A strict-correlation bound on the ground state of four electrons hopping on 7 sites of a square lattice

A finite lattice model has four spin-½ electrons, at most two per site. The sites are A (2,0), B (0,1), C (1,1), D (2,1), E (3,1), F (1,2), G (2,2):

      A
  B C D E
    F G

The Coulomb pair energy 60/r is rounded to w = 60, 42, 30, 27, 20 at squared distances r² = 1, 2, 4, 5, 9. A pair on one site has w = 90. An attraction −w to each of D and F (−90 on the site itself) gives the rounded site energies v = A −87, B −72, C −120, D −132, E −87, F −132, G −120. With n_i counting the particles on site i, the Hamiltonian is Ĥ = T + Σ v_i n_i + W, where W is the total repulsion and T hops with amplitude −t = −15 along the bonds AD, BC, CD, CF, DE, DG, FG. E₀ is its lowest eigenvalue.

Bounds are rounded outwards (lower ones down, upper ones up). Gaps come from the printed numbers.

The pair energies are
   A  B  C  D  E  F  G
A 90 27 42 60 42 27 30
B    90 60 30 20 42 27
C       90 60 30 60 42
D          90 60 42 60
E             90 27 42
F                90 60
G                   90

Upper bounds. Without hopping, the best configuration (list of occupied sites) is BDEF, with repulsion 30 + 20 + 42 + 60 + 42 + 27 = 221 and site energy −423, so E₀ ≤ −202. A trial vector from diagonalizing 441 states of least |S_z| gives E₀ ≤ −275.72, with ⟨n⟩ = A 0.46, B 0.25, C 0.44, D 0.88, E 0.54, F 1.12, G 0.31. Gaps are relative to the 73.72 that hopping gains.

Lower bounds. For any potential u, Ĥ = (T + Σ (v_i + u_i) n_i) + (W − Σ u_i n_i). The first part describes free fermions, and is at least the sum of its lowest filled levels, which are rounded down here. The second is classical, and is at least its minimum over the 161 configurations.
1. Take u = 0. The filled levels sum to −2·159.26 − 2·136.24 = −591.00. The classical minimum is 185, at ABEF. So E₀ ≥ −406.00 (gap 177%).
2. Take u = −v, which leaves bare hopping. The filled levels sum to −2·35.65 − 2·15.00 = −101.30. The classical minimum is 221 − 423 = −202, at BDEF. So E₀ ≥ −303.30 (gap 37%).
3. Take the mean field of the trial occupations, Σ_{j≠i} w_ij ⟨n_j⟩ + 45⟨n_i⟩, rounded and shifted: u = (18, 0, 60, 56, 15, 27, 53). The filled levels sum to −2·117.20 − 2·97.62 = −429.64. The classical minimum is 228 − 146 = 82, at ACEG. So E₀ ≥ −347.64 (gap 98%).
4. Maximize over u, which is Kohn–Sham theory with the strictly correlated functional, and round: u = (25, 0, 58, 76, 21, 55, 54). The filled levels sum to −2·100.79 − 2·80.61 = −362.80. The classical minimum is 228 − 159 = 69, at ACEF (tied with ACFG, ADFG, BDDF, BDEF and CDEF). So E₀ ≥ −293.80 (gap 25%).

Before u is rounded, mixtures of the free ground states and of the classical minima share one density, A 0.38, B 0.31, C 0.50, D 0.85, E 0.60, F 1.00, G 0.37 (uncertified; rounding makes them total 4.01). The determinant of the filled levels is itself a trial state, with energy at most −265.0. The gap of 18.08 has two sources: the trial vector lies 5.10 above step 4's sum of levels and 12.98 above its classical minimum. Eight of the vector's likeliest configurations are
configuration | repulsion W | Σu | W − Σu above its minimum | probability
CDEF | 60 + 30 + 60 + 60 + 42 + 27 = 279 | 210 | 0 | 0.091
DEFF | 60 + 42 + 42 + 27 + 27 + 90 = 288 | 207 | 12 | 0.063
ACEF | 42 + 42 + 27 + 30 + 60 + 27 = 228 | 159 | 0 | 0.062
ADFF | 60 + 27 + 27 + 42 + 42 + 90 = 288 | 211 | 8 | 0.057
ACDF | 42 + 60 + 27 + 60 + 60 + 42 = 291 | 214 | 8 | 0.056
BDEF | 30 + 20 + 42 + 60 + 42 + 27 = 221 | 152 | 0 | 0.052
BDDF | 30 + 30 + 42 + 90 + 42 + 42 = 276 | 207 | 0 | 0.046
CDDF | 60 + 60 + 60 + 90 + 42 + 42 = 354 | 265 | 20 | 0.045

Changing the hopping, with u optimized anew and each gap relative to that hopping's gain:
t | E₀ ≥, with u = 0 | E₀ ≥, best u | E₀ ≤ | gap
1 | −343.8 | −206.77 | −202.67 | 612%
3 | −348.8 | −218.72 | −208.76 | 147%
10 | −379.6 | −261.59 | −245.66 | 36%
15 | −406.0 | −293.80 | −275.72 | 25%
30 | −494.2 | −393.27 | −371.09 | 13%
100 | −950.1 | −863.34 | −835.93 | 4.3%